A rank-one comparison for the transverse-field Ising model on an open chain of four sites

Each site has a spin ½ with Pauli matrices X, Y, Z, and a string is a product of these. Enclose the lowest eigenvalue E₀ of
  (a) H = Z₁Z₂ + 2Z₂Z₃ + Z₃Z₄ − 6X₁ − 6X₂ − 6X₃ − 6X₄
  (b) H = Z₁Z₂ − Z₂Z₃ + 2Z₃Z₄ − 3X₁ − 2X₂ − 2X₃ − 3X₄
  (c) H = 2Z₁Z₂ + 2Z₂Z₃ + 2Z₃Z₄ − 3X₁ − 3X₂ − 3X₃ − 3X₄

Bounds, including intermediate ones, are rounded outwards (lower ones down, upper ones up). Percentages come from the rounded numbers as printed.

(a) Write H = T + V, with T the field. Flipping all spins changes neither. In the Z basis and in binary order from all up, with the first spin kept up, V = 4, 2, −2, 0, −2, −4, 0, 2. Adding the two minima gives E₀ ≥ −24 − 4 = −28.

By Perron–Frobenius the ground state is even under that flip, and an even excitation of T's ground state φ reverses at least two X's. In the even sector, T's lowest level is −24 and its next is Δ = 2(6 + 6) = 24 higher, so there T ≥ −24|φ⟩⟨φ|. With D = V + 24.26, this gives H + 24.26 ≥ D − Δ|φ⟩⟨φ|. As D is positive, the right side is nonnegative just when ⟨φ|D⁻¹|φ⟩ ≤ 1/Δ, and φ weights all configurations equally. Counting equal values of V together, 8⟨φ|D⁻¹|φ⟩ is
  1/20.26 + 2/22.26 + 2/24.26 + 2/26.26 + 1/28.26 ≤ 0.3332 ≤ 8/24,
which proves E₀ ≥ −24.26.

For an upper bound, take these blocks side by side (unnormalized, with Z = 1 on ↑):
  |↑⟩ + |↓⟩ on site 1, with ⟨X₁⟩ = 1, ⟨Z₁⟩ = 0
  5|↑↑⟩ + 6|↑↓⟩ + 6|↓↑⟩ + 5|↓↓⟩ on sites 2 and 3, with ⟨X₂⟩ = ⟨X₃⟩ = 60/61, ⟨Z₂⟩ = ⟨Z₃⟩ = 0, ⟨Z₂Z₃⟩ = −11/61
  |↑⟩ + |↓⟩ on site 4, with ⟨X₄⟩ = 1, ⟨Z₄⟩ = 0
A term's mean is the product of its parts' means in the blocks. This gives ⟨H⟩ = 2·(−11/61) − 6 − 6·(60/61) − 6·(60/61) − 6 = −1474/61 ≤ −24.1639.

Hence −24.26 ≤ E₀ ≤ −24.1639, a gap of 59% of the trial energy's depth below the lowest level of the field alone (at −24). Numerically (uncertified) E₀ ≈ −24.2498, so the upper bound has 89% of the slack.

(b) Now V = 2, −2, 0, 4, 2, −2, −4, 0. Adding the two minima gives E₀ ≥ −10 − 4 = −14.

In the even sector, T's lowest level is −10 and its next is Δ = 2(2 + 2) = 8 higher, so there T ≥ −2 − 8|φ⟩⟨φ|. With D = V + 8.75, this gives H + 10.75 ≥ D − Δ|φ⟩⟨φ|. Then 8⟨φ|D⁻¹|φ⟩ is
  1/4.75 + 2/6.75 + 2/8.75 + 2/10.75 + 1/12.75 ≤ 0.9999 ≤ 8/8,
which proves E₀ ≥ −10.75.

For an upper bound, start from the state with X₁ = X₂ = X₃ = X₄ = 1. With c = cos θ and s = sin θ, U = exp(iθG/2) has U†PU = cP + i·sPG if P anticommutes with G. Apply U in turn for
  G = Z₃Y₄, c₁ = 12/13, s₁ = −5/13
  G = Y₂Z₃, c₂ = 24/25, s₂ = 7/25
  G = Y₁Z₂, c₃ = 40/41, s₃ = −9/41
Only products of the fixed strings have nonzero means in the starting state, so ⟨Z₁Z₂⟩ = s₃ = −9/41, ⟨Z₂Z₃⟩ = s₂ = 7/25, ⟨Z₃Z₄⟩ = s₁ = −5/13, ⟨X₁⟩ = c₃ = 40/41, ⟨X₂⟩ = c₂c₃ = 192/205, ⟨X₃⟩ = c₁c₂ = 288/325, ⟨X₄⟩ = c₁ = 12/13. This gives ⟨H⟩ = −9/41 − 7/25 + 2·(−5/13) − 3·(40/41) − 2·(192/205) − 2·(288/325) − 3·(12/13) ≤ −10.6102.

Hence −10.75 ≤ E₀ ≤ −10.6102, a gap of 23% of the trial energy's depth below the lowest level of the field alone (at −10). Numerically E₀ ≈ −10.6174, so the lower bound has 95% of the slack.

(c) Now V = 6, 2, −2, 2, −2, −6, −2, 2. Adding the two minima gives E₀ ≥ −12 − 6 = −18.

In the even sector, T's lowest level is −12 and its next is Δ = 2(3 + 3) = 12 higher, so there T ≥ −12|φ⟩⟨φ|. With D = V + 13.03, this gives H + 13.03 ≥ D − Δ|φ⟩⟨φ|. Then 8⟨φ|D⁻¹|φ⟩ is
  1/7.03 + 3/11.03 + 3/15.03 + 1/19.03 ≤ 0.6664 ≤ 8/12,
which proves E₀ ≥ −13.03.

For an upper bound, start from the state with X₁ = X₂ = X₃ = X₄ = 1. Apply U in turn for
  G = Y₂Z₃, c₁ = 24/25, s₁ = −7/25
  G = Z₃Y₄, c₂ = 24/25, s₂ = −7/25
  G = Y₁Z₂, c₃ = 24/25, s₃ = −7/25
Then ⟨Z₁Z₂⟩ = s₃ = −7/25, ⟨Z₂Z₃⟩ = s₁ = −7/25, ⟨Z₃Z₄⟩ = s₂ = −7/25, ⟨X₁⟩ = c₃ = 24/25, ⟨X₂⟩ = c₁c₃ = 576/625, ⟨X₃⟩ = c₁c₂ = 576/625, ⟨X₄⟩ = c₂ = 24/25. This gives ⟨H⟩ = 2·(−7/25) + 2·(−7/25) + 2·(−7/25) − 3·(24/25) − 3·(576/625) − 3·(576/625) − 3·(24/25) = −12.9696.

Hence −13.03 ≤ E₀ ≤ −12.9696, a gap of 6.2% of the trial energy's depth below the lowest level of the field alone (at −12). Numerically E₀ ≈ −13.0078, so the upper bound has 63% of the slack.